Two-dimensional LiB⁷⁺ at a bond length of 0.08: a short moment bootstrap, with its complete proof

An electron moves in the xz plane around two fixed nuclei on the z axis: A, of charge 5, at z = −0.04, and B, of charge 3, at z = 0.04. The boron nucleus is A, not B. The electron's distances are a from A and b from B. E is the ground-state energy. In atomic units, without the constant Coulomb energy between A and B,
  H = −∇²/2 + V, with V = −5/a − 3/b.
A large variational calculation gives E ≈ −93.1559 (computed), and the continuum starts at 0. The task is to bound E from below without a basis set, by a proof that can be checked by hand.

Use the elliptic coordinates λ = 25(a + b)/2 and μ = 25(a − b)/2, and let p = λ² − μ², so that λ ≥ 1, −1 ≤ μ ≤ 1 and V = 50μ/p − 200λ/p. The lowest state is unique and has no nodes, so it is a function of λ and μ. With Δ = ∇²,
  |∇λ|² = 625(λ² − 1)/p, |∇μ|² = 625(1 − μ²)/p, ∇λ·∇μ = 0, Δλ = 625λ/p, Δμ = −625μ/p.

Let ψ be the lowest state, ⟨X⟩ the mean of X with weight |ψ|², and g = ∇ ln ψ. For any function f, ⟨f(H − E)⟩ = 0, which after integrating by parts reads
  ⟨f|g|²/2 + f(V − E) − Δf/4⟩ = 0.
For any vector field Y, integrating by parts gives
  ⟨Y·g + div Y/2⟩ = 0,
where div(h∇v) = ∇h·∇v + hΔv. Here Y and ∇f must stay bounded near the charges, have no jumps, and grow at most like a power, so that no boundary term is left. The bootstrap keeps a few of these identities, forgets that they come from a wave function, and allows any probability distribution of the configuration and of g that satisfies them. The bound is the lowest energy of any allowed distribution. An identity that this distribution already satisfies can't improve it alone. One that it violates may not either, if other distributions tie with it. To prove a bound, add the identities with multipliers, so that f and Y become sums. Completing the square in g gives
  ⟨f(V − E) − Δf/4 + div Y/2 − |Y|²/(2f)⟩ ≤ 0, provided that f ≥ 0.
So if the function in these brackets is nowhere negative with E₀ in place of E, then (E − E₀)⟨f⟩ ≥ 0, and E ≥ E₀. “Proved” means that this was verified rigorously for all configurations by Bernstein subdivision. Proved bounds are rounded outwards. Limits are for ε → 0⁺, and a vanishing probability can still add to a mean that is large there. The distributions are rounded, so they meet even the kept identities only to within about 3% of their terms.

Each round scans a list of 18 simple identities for single additions, taking each f with its matching Y. It also looks for groups, by adding all the identities up to some degree and, if they gain, dropping the least useful in turn. It sets aside additions that gain too little, are numerically doubtful, or would bring more than 6 new identities or 9 in all. Of the rest it keeps the one with the largest estimate of ln(old gap/new gap)/(n + 1), even if another has a better bound. Here n is the number of identities added, and the gap is to the computed E. Any other additions shown are picked afterwards, and only if their bounds are worse and don't nearly tie. The tests on the distributions also come afterwards, and play no part in the choice.

Start with (1) and (2):
  (1) f = 1: ⟨|g|²⟩/2 + 50⟨μ/p⟩ − 200⟨λ/p⟩ − E = 0.
  (2) Y = ∇λ: ⟨∇λ·g⟩ + 625⟨λ/p⟩/2 = 0.
With f = 1 and Y = 0.8∇λ, E ≥ −200 is proved.
The allowed distribution with the lowest energy is about this one (computed), which no wave function has:
  probability 1 at λ = 1/ε + 1, μ = 0 (far away, in the midplane), with g = −0.8∇λ
  probability 3.2ε at λ = 1, μ = ε − 1 (at A), with g = −0.8∇λ

Round 1. Some of the candidate identities, tested on this distribution with E = −200:
  (3) Y = ∇μ: ⟨∇μ·g⟩ − 625⟨μ/p⟩/2 = 0.
    Here the left side is 0 + 500 ≈ 500.
  (4) Y = μ∇μ: ⟨μ∇μ·g⟩ + 625⟨1/p⟩/2 − 625⟨μ²/p⟩ = 0.
    Here the left side is 0 + 500 − 1000 ≈ −500.
  (5) Y = λ∇μ: ⟨λ∇μ·g⟩ − 625⟨λμ/p⟩/2 = 0.
    Here the left side is 0 + 500 ≈ 500.
  (6) Y = μ∇λ: ⟨μ∇λ·g⟩ + 625⟨λμ/p⟩/2 = 0.
    Here the left side is 0 − 500 ≈ −500.
  (7) f = μ: ⟨μ|g|²⟩/2 + 625⟨μ/p⟩/4 − 200⟨λμ/p⟩ + 50⟨μ²/p⟩ − E⟨μ⟩ = 0.
    Here the left side is 0 − 250 + 320 + 80 + 0 ≈ 150.
Adding identities to those kept so far would give (computed):
  (3) and (4): E ≥ −98
  (5): E ≥ −144
  (4): E ≥ −114
  (6): no gain (meaning under about 1% of what is left to gain)
  (3): E ≥ −128
  (6) and (7): E ≥ −147
Keep (3) and (4). The optimum is near f = 1 and Y = 0.525∇λ + (0.169 − 0.136μ)∇μ. To more digits, its bound is −97.6.
The search goes on, and adds identities in three more rounds. A short proof is then sought for each round in turn, from the last back, and this is the latest round that gives one. The best bound proved along the way, by Bernstein subdivision, is E ≥ −93.66, with f = 1 + 0.004λ² + 0.023μ² and Y = (0.4964 + 0.0202λ + 0.01μ²)∇λ + (0.1763 − 0.1147μ − 0.012μ²)∇μ.

No short proof is found for E₀ = −98, so settle for E₀ = −100. Try larger and larger scales for the multipliers, rounding them to whole numbers one at a time and optimizing the rest again. The shortest proof found has f = 30 and Y = 16∇λ + (5 − 4μ)∇μ. Then
  Δf = 0
  div Y = −625(4 − 16λ + 5μ − 8μ²)/p
  |Y|² = 160000(λ² − 1)/p + 625(1 − μ²)(5 − 4μ)²/p
  U = f(V − E₀) − Δf/4 + div Y/2 = −62.5(20 + 16λ + μ − 48p − 40μ²)/p
No term of f is negative, so it remains to show that 2fU ≥ |Y|². Multiply by D = λ² − μ², which is positive:
  2DU = −2500 − 2000λ − 125μ + 6000λ² − 1000μ²
  D|Y|² = −144375 − 25000μ + 160000λ² − 5625μ² + 25000μ³ − 10000μ⁴
  N = D(2fU − |Y|²) = 69375 − 60000λ + 21250μ + 20000λ² − 24375μ² − 25000μ³ + 10000μ⁴
Put λ = 1 + w and μ = 2v − 1, with 0 ≤ v ≤ 1 and w ≥ 0. Then
  N = 18750 − 90000v − 20000w + 442500v² + 20000w² − 520000v³ + 160000v⁴
Rounding each coefficient down gives N ≥ 100Q, where
  Q = 187 − 900v − 200w + 4420v² + 200w² − 5200v³ + 1600v⁴
    Its terms come closest to cancelling near v = 1, w = 0.5, so try simple squares, including some that are small there, and choose among them by linear programming:
    = 130(1 − 3v + 2v²)²(1 − v) + 50(1 − 2w)² + 1350v²(1 − v) + 40v²(1 − v)²(14 + 13v) + 7 + 10v + 40v²
In the final forms, every term is a product of squares and of factors that are nonnegative in the allowed ranges, so N ≥ 0 everywhere, and E ≥ −100.